Inner projections for two particles on a sphere around a magnetic monopole, with dipolar repulsion

Two charged particles on a sphere that is pierced evenly by six flux quanta have H = ½(π₁² + π₂²) + V, with V = 8/r³ along the chord r, for unit radius. The π are kinetic momenta, every Landau level is kept, and there is no Zeeman term. E is the lowest level with total angular momentum 0, whose states are spatially symmetric.

Bounds are rounded outwards (lower ones down, upper ones up). Gaps come from the printed numbers.

Write the state as f(r) times the free state in the lowest Landau level. On f, H = 3 + K + V, and means ⟨…⟩ have the weight r¹³ on [0, 2]. Here Krᵏ = ¼k(k + 14) rᵏ − k(k + 12) rᵏ⁻², so Kr = −13/r + (15/4)r and Kr² = −28 + 8r². Its levels are 0, 8, 18, … ⟨Krᵏ⟩ = 0 and ⟨r⟩ = 28/15 give ⟨r⁻¹⟩ = 7/13, ⟨r²⟩ = 7/2, ⟨r³⟩ = 112/17, ⟨r⁴⟩ = 112/9, ⟨r⁵⟩ = 448/19, ⟨r⁶⟩ = 224/5 and ⟨r⁷⟩ = 256/3.

Schwarz's inequality gives V ≥ |g⟩⟨g|/⟨g²/V⟩ for any g. Choosing g = (K − ε)f makes this weaker repulsion solvable: it lifts as many of K's levels above ε as the quadratic form G = ⟨fg⟩ + ⟨g²/V⟩ has negative directions. Try f = 1, with Kf = 0 and 1/V = r³/8:
⟨r³f²⟩ = ⟨r³⟩ = 112/17.
So G = (14/17)ε² − ε, negative from 0 to 1.214. Hence E − 3 ≥ 1.214.

At ε = 1.259, one level must be lifted:
f = 1 + 4.1r − 0.59r²
g = −53.3/r + 15.261 + 10.2131r − 3.97719r²
⟨fg⟩ ≈ ⟨−53.3/r − 203.269 + 104.2302r + 28.89253r² − 22.332208r³ + 2.3465421r⁴⟩ ≈ −54.2105
⟨g²/V⟩ ≈ ⟨355.11125r − 203.35283r² − 106.97729r³ + 91.961587r⁴ − 2.1355477r⁵ − 10.15486r⁶ + 1.977255r⁷⟩ ≈ 54.1928.
G ≈ −0.0177 < 0, so E − 3 ≥ 1.259. Bazley's projection on 1, 2, 4, 8 and 16 of K's eigenfunctions gives 1.214, 1.2566, 1.259393, 1.259433797 and 1.259433896.

Building f from the first n of 1, r, r², …, with Rayleigh–Ritz in the same, encloses E − 3. Gaps are relative to V's shift of this level, about 1.26.
n | lower | upper | gap | time
2 | 1.25865 | 1.25957 | 0.073% | 9 ms
3 | 1.259407 | 1.259438 | 0.0025% | 10 ms
4 | 1.2594328 | 1.2594341 | 0.00010% | 10 ms
6 | 1.25943389546 | 1.25943389629 | 6.6×10⁻⁸% | 20 ms
So, with Bazley's lower bound, 4.259433896 ≤ E ≤ 4.25943389629.